The first electron miniband of an InGaAs-based superlattice with five layers in 16.4 nm

At zero in-plane momentum, an electron's envelope u(z) has H = −(d/dz) p (d/dz) + V, with p = (38.1/m) meV nm² for a relative mass m. These model layers repeat without end:

layer | material | d (nm) | V (meV) | m
1 | In0.52Al0.48As | 1.2 | 520 | 0.075
2 | In0.53Ga0.47As | 6 | 0 | 0.043
3 | In0.52Al0.48As | 1.2 | 520 | 0.075
4 | In0.53Ga0.47As | 5 | 0 | 0.043
5 | InP | 3 | 240 | 0.08

Enclose miniband 1 for all Bloch vectors, in meV.

All bounds are rounded outwards (lower ones down, upper ones up). Widths, gaps and percentages come from the printed bounds.

A free (Neumann) cut lets u jump, so it can only lower the levels. A hard (Dirichlet) one forces u = 0, and can only raise them. Neither leaves any dependence on the Bloch vector. Cutting all five interfaces leaves boxes with levels V + p(jπ/d)², from j = 0 if free and j = 1 if hard. Here p ≈ 508, 886, 508, 886, 476 and pπ²/d² ≈ 3482, 243, 3482, 350, 522. Rounded outwards, the free levels start 0, 0 and the hard ones 243, 350.

Cutting through the middles of layers 1 and 3 leaves two wells.

between layers | lowest free levels ≥ | lowest hard levels ≤
1 and 3 | 63.8, 315.1 | 142.4
3 and 1 | 81.7 | 124.2, 456.5

Sorted, these put miniband 1 in [63.8, 124.2] and miniband 2 above 81.7, which doesn't separate them.

Each level is certified by a count. A layer's solution with end values u and w gives ⟨H − E⟩ = a(u² + w²) − 2buw, where q = √(|E − V|/p), a = pq cot qd and b = pq/sin qd (hyperbolic if E < V). Adding these forms gives an exact Schur complement, a cyclic matrix in which neighbouring interfaces couple by −b (the last by +b if u is antiperiodic). So the levels below E number Σ ⌊qd/π⌋, over layers with E > V, plus that matrix's negative pivots (Wittrick–Williams).

By Floquet theory the bottom of miniband 1 is the first periodic level. At E = 77.2, with p and q unrounded in the later columns:

layer | E − V | q | qd | a | b
1 | −442.8 | 0.9336 | 1.120 | 587.21 | 346.22
2 | 77.2 | 0.2952 | 1.771 | −53.09 | 266.87
3 | −442.8 | 0.9336 | 1.120 | 587.21 | 346.22
4 | 77.2 | 0.2952 | 1.476 | 24.90 | 262.72
5 | −162.8 | 0.5847 | 1.754 | 295.65 | 99.36

From the interface before layer 1, the diagonal is 882.86, 534.12, 534.12, 612.11, 320.55 and the corner entry −99.36. These rounded entries have pivots 883, 398, 355, 275, 1.4, of the same signs as the exact ones, so the count is 0 + 0 = 0 and the bottom is above 77.2.

The top of miniband 1 is the first antiperiodic level. At E = 82.9:

layer | E − V | q | qd | a | b
1 | −437.1 | 0.9276 | 1.113 | 585.25 | 347.09
2 | 82.9 | 0.3059 | 1.835 | −73.40 | 280.79
3 | −437.1 | 0.9276 | 1.113 | 585.25 | 347.09
4 | 82.9 | 0.3059 | 1.529 | 11.23 | 271.26
5 | −157.1 | 0.5743 | 1.723 | 291.54 | 100.88

From the interface before layer 1, the diagonal is 876.79, 511.85, 511.85, 596.48, 302.77 and the corner entry 100.88. These rounded entries have pivots 877, 374, 301, 197, −1.2, of the same signs as the exact ones, so the count is 0 + 1 = 1 and the top is below 82.9.

Bisecting on the same count gives the levels for each choice of cut:

cut at | bottom ≥ | top ≤ | excess over the last row's width | time
every interface | 0 | 243 | 4239% | –
every barrier | 63.8 | 124.2 | 979% | 0.1 s
middle of layer 1 only | 69.7 | 87.3 | 214% | 38 ms on average
middle of layer 2 only | 73.2 | 99.9 | 377% | –
middle of layer 3 only | 76.7 | 112.8 | 545% | –
middle of layer 4 only | 76.9 | 95.4 | 230% | –
middle of layer 5 only | 74.84 | 84.14 | 66% | –
no cut | 77.26 | 82.86 | – | 40 ms

The free cut in layer 1 loses about 7.6 at the bottom. Adding γu² just after it and subtracting γu² just before it changes nothing in the uncut crystal, but makes the bound 75.09 at γ = 140, 77.26 at γ = 290 and −229.17 at γ = 580 meV nm. These γ are chosen from the uncut crystal's edge state, as about half, once and twice its p(du/dz)/u ≈ 289 there.

With no cut, the bottom is also at most 77.27 and the top at least 82.85, so the width lies in [5.58, 5.60]. Miniband 2 starts in [114.17, 114.18], so the gap above lies in [31.31, 31.33].